Temple's bound by hand for the lowest Pᵉ level of charges −2, −1, +6 with masses 3, 1, 27

Particles 1, 2 and 3 have charges −2, −1, +6 and masses 3, 1, 27, and move in continuous space. With ħ = 1,
H = p₁²/6 + p₂²/2 + p₃²/54 − 12/r₁ − 6/r₂ + 2/r₁₂,
where r₁ and r₂ are measured from particle 3 and p₃ = −p₁ − p₂.
The Pᵉ sector has L = 1 and even parity. It has no s orbitals, so its continuum starts at E∞ = −48.6, the 2p energy of the pair (1, 3), whose reduced mass is 2.7. Enclose its lowest level E₁ with a single exponential, relative to the binding energy B = E∞ − E₁.

Bounds are rounded outwards (lower ones down, upper ones up). Gaps and the final percentages come from the printed numbers.

Removing the recoil. Particle 3's kinetic energy and a share of particle 1's attraction form a hydrogenic problem, with no s wave in this sector, so p₃²/54 − 1.2/r₁ ≥ −27 × 1.2²/8. That leaves an atom with a fixed centre:
H ≥ H′ = p₁²/6 + p₂²/2 − 10.8/r₁ − 6/r₂ + 2/r₁₂ − 4.86

The next level. Removing the positive term 2/r₁₂ lowers the first levels to −53.1 (2p2p), −50.6 (2p3p), −49.725 (2p4p) and −49.32 (2p5p). On 2p2p, 2p3p and 2p4p, r₁₂ has the matrix D ≈ [0.8501, −0.2909, −0.1211; −0.2909, 2.091, −0.6246; −0.1211, −0.6246, 3.838], and by Cauchy–Schwarz 1/r₁₂ is at least the operator that is D⁻¹ on them and 0 elsewhere (Bazley's projection). Adding 2D⁻¹ to their energies gives [−50.5930, 0.3914, 0.1428; 0.3914, −49.5335, 0.1859; 0.1428, 0.1859, −49.1691], with eigenvalues −50.726, −49.536 and −49.034. 2p5p and the higher states stay put, so, rounding down, E₂ ≥ −49.54. With no level in between, (H − E₁)(H + 49.54) ≥ 0, which is Temple's E₁ ≥ ⟨H⟩ − σ²/(−49.54 − ⟨H⟩) for a state with ⟨H⟩ < −49.54 and variance σ².

An uncorrelated function. Take φ = A exp(−16.2r₁ − 1.8r₂), with wⱼ = xⱼ + iyⱼ, A = w₁z₂ − z₁w₂ and θᵢ the angle at particle i:
Hφ/φ = −50.28 − 34/(15r₂) + 2/r₁₂ − 1.08 cos θ₃.
Here ⟨1/r₂⟩ = 0.9, ⟨1/r₁₂⟩ = 0.889461 and ⟨cos θ₃⟩ = 0, so ⟨H⟩ ≈ −50.280000 − 2.040000 + 1.778922 = −50.541078, which rounds up to −50.54107. Also ⟨1/r₁₂²⟩ ≈ 1.045, ⟨1/r₂²⟩ = 1.08, ⟨1/(r₂r₁₂)⟩ = 1.050489, ⟨cos² θ₃⟩ = 0.2 and ⟨cos θ₃/r₁₂⟩ = 0.030861. The covariances of 1/r₂, 1/r₁₂ and cos θ₃ are
[0.270, 0.250, 0; 0.250, 0.254, 0.0309; 0, 0.0309, 0.200].
Weighted by the coefficients in Hφ/φ, the diagonal gives 1.387 + 1.016 + 0.233 and the cross terms −2.400, so σ² ≈ 0.236. Subtracting 0.236/1.00107 gives −50.7769 ≤ E₁ ≤ −50.54107.

A correlated function. Take φ = A exp(−16.2r₁ − 1.8r₂ − 0.1r₁₂):
Hφ/φ = −7543/150 − 34/(15r₂) + 34/(15r₁₂) − 0.54 cos θ₁ − 0.18 cos θ₂ − 1.08 cos θ₃.
Here ⟨1/r₂⟩ ≈ 0.949351, ⟨1/r₁₂⟩ ≈ 0.938324, ⟨cos θ₁⟩ ≈ 0.109670, ⟨cos θ₂⟩ ≈ 0.987027 and ⟨cos θ₃⟩ ≈ 0.00609276, so ⟨H⟩ ≈ −50.2866667 − 2.1518623 + 2.1268677 − 0.0592218 − 0.1776649 − 0.0065802 = −50.5551282, which rounds up to −50.555128. The covariances of 1/r₂, 1/r₁₂, cos θ₁, cos θ₂ and cos θ₃ are
[0.299757, 0.276517, 0.0341379, −0.00997799, −6.15925e-5; 0.276517, 0.282080, −0.00105596, −0.00950365, 0.0341379; 0.0341379, −0.00105596, 0.198272, −0.00117329, −0.194734; −0.00997799, −0.00950365, −0.00117329, 8.70183e-4, −0.00123185; −6.15925e-5, 0.0341379, −0.194734, −0.00123185, 0.200104].
Weighted by the coefficients in Hφ/φ, the diagonal gives 1.54008 + 1.44926 + 0.05782 + 0.00003 + 0.23340 and the cross terms −3.15088, so σ² ≈ 0.12971. Subtracting 0.12971/1.015128 gives −50.6830 ≤ E₁ ≤ −50.555128.

For scale, a separate calculation with 111 Hylleraas terms gives −50.5595628 ≤ E₁ ≤ −50.5595573, whose upper end gives B ≈ 1.96. These are several choices of exp(−αr₁ − βr₂ + γr₁₂), some tuned on a coarse grid:
choice | α, β, γ | E₁ ≤ | σ² | E₁ ≥ | gap/B
hydrogenic | 16.2, 2.8928…, 0 | −50.1286 | 2.5255 | −54.42 | 2.2
tuned for ⟨H⟩ at γ = 0 | 16.2, 2, 0 | −50.5545 | 0.2365 | −50.7877 | 0.12
tuned for Temple at γ = 0 | 16.2, 1.8, 0 | −50.54107 | 0.236 | −50.7769 | 0.12
tuned for ⟨H⟩ | 16.2, 1.8, −0.15 | −50.5570 | 0.1429 | −50.6976 | 0.072
tuned for Temple | 16.2, 1.8, −0.1 | −50.555128 | 0.12971 | −50.6830 | 0.065
exact cusps | 16.2, 2.8928…, 0.75 | −50.3898 | 6.45 | −57.98 | 3.9

One more term, ψ = (1 + t f) A exp(−16.2r₁ − 1.8r₂ − 0.1r₁₂), with t chosen for the lower bound:
f | t | E₁ ≤ | σ² | E₁ ≥ | gap/B
r₁₂² | −0.012 | −50.5567 | 0.1194 | −50.6742 | 0.060
r₁r₂ cos θ₃ | 0.031 | −50.5554 | 0.1148 | −50.6685 | 0.058
r₂² | 0.16 | −50.4763 | 0.1692 | −50.6571 | 0.092
The table leaves out f = r₁₂, (r₁ − r₂)², r₁r₂, r₁, r₂ and (r₁₂ − r₂), each of which removes under 3% of the lower bound's error. For f = r₂², in Lehmann's form, E₁ ≥ −49.54 + ‖(H + 49.54)ψ‖²/⟨ψ|H + 49.54|ψ⟩ ≈ −49.54 − (1.1602 + 4.2094t + 4.8455t²)/(1.0151 + 4.0572t + 3.4513t²), which at t = 0.16 is at least −50.6571.

Measured from −50.5595573, that function's upper bound is 4.2% of B higher and its lower bound 5.0% lower, against 130% without repulsion. Bazley's small matrix itself gives E₁ ≥ −50.73, which is 8.7% lower.